A stack of four layers of electrons

Fermions with the Coulomb interaction fill parallel planes, each with density 1/(πr_s²) and a neutralizing background in that plane, with no tunnelling. In Hartree units, we bound the ground-state energy per particle, ε, for d = 2, 4 and 8.

Layer | Height z | Charge | r_s | Flavours | Principal masses
1 | 0 | −1 | 8 | 2 | 2
2 | d | −1 | 3 | 2 | 1, 9
3 | 2d | −1 | 6 | 2 | 5, 10
4 | 3d | −1 | 4 | 1 | 1

Bounds on ε are rounded outwards (lower ones down, upper ones up). Gaps and the trial's gain come from the printed numbers.

A layer with ν flavours has kinetic energy at least t = 1/(ν m r_s²), and its Fermi sea has the exchange energy −8/(3π√ν r_s), with m the masses' geometric mean and exchange reduced by the ellipse. From above, each layer is independently a sea, a polarized sea or a crystal (a polarized determinant of Gaussians on a triangular lattice). Let x be its share of the particles.

Layer | Share x | t | Exchange | Best state | Kinetic | Potential
1 | 9/125 | 0.00391 | −0.0750 | crystal | 0.0156 | −0.1243
2 | 64/125 | 0.0185 | −0.186 | crystal | 0.0777 | −0.3056
3 | 16/125 | 0.00196 | −0.0993 | crystal | 0.0137 | −0.1735
4 | 36/125 | 0.0625 | −0.212 | crystal | 0.0787 | −0.2292
So Σxt = 0.0280 and ε ≤ −0.188.

From below (Onsager, Lieb–Narnhofer), smear each charge of layer i, and its background, over a ball of radius Rᵢ, and let zᵢⱼ be the layers' distances. By Newton's theorem that can only lower repulsion. The smeared energy is positive, once the self-energies 3x/(5R) are added. A sheet's potential is −2πn|z|, so unsmearing the backgrounds costs xᵢ⟨|zᵢⱼ + h − h′| − zᵢⱼ⟩/r_s,j² for each ordered pair of layers, h and h′ being heights in their balls. Within a layer that's 18xR/(35r_s²). For hollow shells 3/5 and 18/35 become 1/2 and 2/3.

d = 2 | 1 | 2 | 3 | 4
R | 3.5 | 2.9 | 3 | 3.5
R/r_s | 0.44 | 0.97 | 0.50 | 0.88
self-energy | 0.0123 | 0.1059 | 0.0256 | 0.0494
own background | 0.0020 | 0.0848 | 0.0055 | 0.0324
The overlap 2–3 (2.9 + 3 > 2) costs 0.0076, 3–4 (3 + 3.5 > 2) costs 0.0058, 1–2 (3.5 + 2.9 > 2) costs 0.0056, 2–4 (2.9 + 3.5 > 4) costs 0.0014 and 1–3 (3.5 + 3 > 4) costs 0.0001. The remaining overlap 1–4 costs less than 0.0001. So ε ≥ 0.0280 − 0.1932 − 0.1247 − 0.0206, which certifies −0.311.

d = 4 | 1 | 2 | 3 | 4
R | 4.8 | 3.1 | 4.1 | 4.1
R/r_s | 0.60 | 1.0 | 0.68 | 1.0
self-energy | 0.0090 | 0.0991 | 0.0187 | 0.0421
own background | 0.0028 | 0.0907 | 0.0075 | 0.0380
The overlap 3–4 (4.1 + 4.1 > 4) costs 0.0019, 1–2 (4.8 + 3.1 > 4) costs 0.0017 and 2–3 (3.1 + 4.1 > 4) costs 0.0016. The remaining overlap 1–3 costs less than 0.0001. So ε ≥ 0.0280 − 0.1689 − 0.1390 − 0.0053, which certifies −0.286.

d = 8 | 1 | 2 | 3 | 4
R | 7.5 | 3.2 | 6.2 | 4.3
R/r_s | 0.94 | 1.1 | 1.0 | 1.1
self-energy | 0.0058 | 0.0960 | 0.0124 | 0.0402
own background | 0.0043 | 0.0936 | 0.0113 | 0.0398
The overlap 1–2 (7.5 + 3.2 > 8) costs 0.0001. The remaining overlaps 2–3 and 3–4 together cost less than 0.0001. So ε ≥ 0.0280 − 0.1544 − 0.1490 − 0.0002, which certifies −0.276.

ε ≥ | d = 2 | d = 4 | d = 8
equal shells | −0.328 (R = 2.5) | −0.302 (R = 2.8) | −0.298 (R = 3.1)
unequal shells | −0.326 | −0.298 | −0.288
unequal balls | −0.311 | −0.286 | −0.276
best gap/0.216, the trial's gain over Σxt | 57% | 45% | 41%